A particle on a graph of seven sites and seven bonds with four leads

A particle hops with amplitude −1 along the bonds 1–2, 1–3, 2–4, 3–5, 4–6, 5–6, 6–7, and along semi-infinite chains: one at site 4, one at site 5 and two at site 6. The graph's sites have energies ε, and the chains' sites 0. Is the bottom of the spectrum, E₀, a bound state below the band edge −2?
  (a) ε = (1, 3, 2, 1, 1, 1, 0)
  (b) ε = (0, 0, 0, 0, 1, 1, 0)
  (c) ε = (0, 0, −1, −1, 0, 0, −1)
  (d) ε = (0, 0, 0, 0, 0, 0, 0)

Bounds are rounded outwards (lower ones down, upper ones up). Percentages come from the rounded numbers as printed.

(a) No hopping is positive, so for any positive ψ, H minus the ratios Hψ/ψ is a sum of squares. The least ratio is therefore a lower bound, even if ψ is not normalizable. Let ψ change by a factor x with each step out along a chain, where the ratio is then −x − 1/x. With x = 7/9 and ψ = (3, 4, 5, 15, 15, 29, 14), Hψ on the graph is
  3 − 4 − 5 = −6, 12 − 3 − 15 = −6, 10 − 3 − 15 = −8, 15 − 4 − 29 − 35/3 = −89/3, 15 − 5 − 29 − 35/3 = −92/3, 29 − 15 − 15 − 14 − 406/9 = −541/9, −29
The least ratio is −541/261 there and −130/63 outside, so E₀ ≥ −541/261 ≥ −2.0728.

For an upper bound, take x = 4/5 and ψ = (1, 1, 1, 4, 4, 8, 4). A chain at site i has the amplitudes ψᵢx, ψᵢx², …, which add ψᵢ²x²/(1 − x²) to the squared norm and −2ψᵢ²x/(1 − x²) to the energy. Over the chains Σψᵢ² = 160, so ⟨H⟩ = [−2(1 + 1 + 4 + 4 + 32 + 32 + 32) + 1 + 3 + 2 + 16 + 16 + 64 − 160·(40/9)]/[115 + 160·(16/9)] = −1478/719 ≤ −2.0556. As that is below −2, the particle binds.

Hence −2.0728 ≤ E₀ ≤ −2.0556, a gap of 31% of the trial state's binding energy (2.0556 − 2 = 0.0556). Numerically (uncertified) E₀ ≈ −2.0572, so the lower bound has 91% of the slack.

(b) With x = 3/5 and ψ = (16, 21, 15, 30, 17, 29, 13), Hψ is
  −21 − 15 = −36, −16 − 30 = −46, −16 − 17 = −33, −21 − 29 − 18 = −68, 17 − 15 − 29 − 51/5 = −186/5, 29 − 30 − 17 − 13 − 174/5 = −329/5, −29
The least ratio is −329/145 there and −34/15 outside, so E₀ ≥ −329/145 ≥ −2.2690.

For an upper bound, take x = 3/5 and ψ = (5, 6, 4, 9, 5, 9, 4). Over the chains Σψᵢ² = 268, so ⟨H⟩ = [−2(30 + 20 + 54 + 20 + 81 + 45 + 36) + 25 + 81 − 268·(15/8)]/[280 + 268·(9/16)] = −3874/1723 ≤ −2.2484. As that is below −2, the particle binds.

Hence −2.2690 ≤ E₀ ≤ −2.2484, a gap of 8.3% of the trial state's binding energy (2.2484 − 2 = 0.2484). Numerically E₀ ≈ −2.2506, so the lower bound has 89% of the slack.

(c) With x = 2/5 and ψ = (10, 14, 15, 29, 18, 30, 16), Hψ is
  −14 − 15 = −29, −10 − 29 = −39, −15 − 10 − 18 = −43, −29 − 14 − 30 − 58/5 = −423/5, −15 − 30 − 36/5 = −261/5, −29 − 18 − 16 − 24 = −87, −16 − 30 = −46
The least ratio is −423/145 there and −29/10 outside, so E₀ ≥ −423/145 ≥ −2.9173.

For an upper bound, take x = 2/5 and ψ = (2, 3, 3, 7, 4, 7, 4). Over the chains Σψᵢ² = 163, so ⟨H⟩ = [−2(6 + 6 + 21 + 12 + 49 + 28 + 28) − 9 − 49 − 16 − 163·(20/21)]/[152 + 163·(4/21)] = −5557/1922 ≤ −2.8912. As that is below −2, the particle binds.

Hence −2.9173 ≤ E₀ ≤ −2.8912, a gap of 2.9% of the trial state's binding energy (2.8912 − 2 = 0.8912). Numerically E₀ ≈ −2.8940, so the lower bound has 89% of the slack.

(d) With x = 5/11 and ψ = (7, 9, 9, 16, 16, 25, 10), Hψ is
  −9 − 9 = −18, −7 − 16 = −23, −7 − 16 = −23, −9 − 25 − 80/11 = −454/11, −9 − 25 − 80/11 = −454/11, −16 − 16 − 10 − 250/11 = −712/11, −25
The least ratio is −712/275 there and −146/55 outside, so E₀ ≥ −146/55 ≥ −2.6546.

For an upper bound, take x = 1/2 and ψ = (2, 3, 3, 5, 5, 8, 3). Over the chains Σψᵢ² = 178, so ⟨H⟩ = [−2(6 + 6 + 15 + 15 + 40 + 40 + 24) − 178·(4/3)]/[145 + 178·(1/3)] = −1588/613 ≤ −2.5905. As that is below −2, the particle binds.

Hence −2.6546 ≤ E₀ ≤ −2.5905, a gap of 11% of the trial state's binding energy (2.5905 − 2 = 0.5905). Numerically E₀ ≈ −2.5953, so the lower bound has 93% of the slack.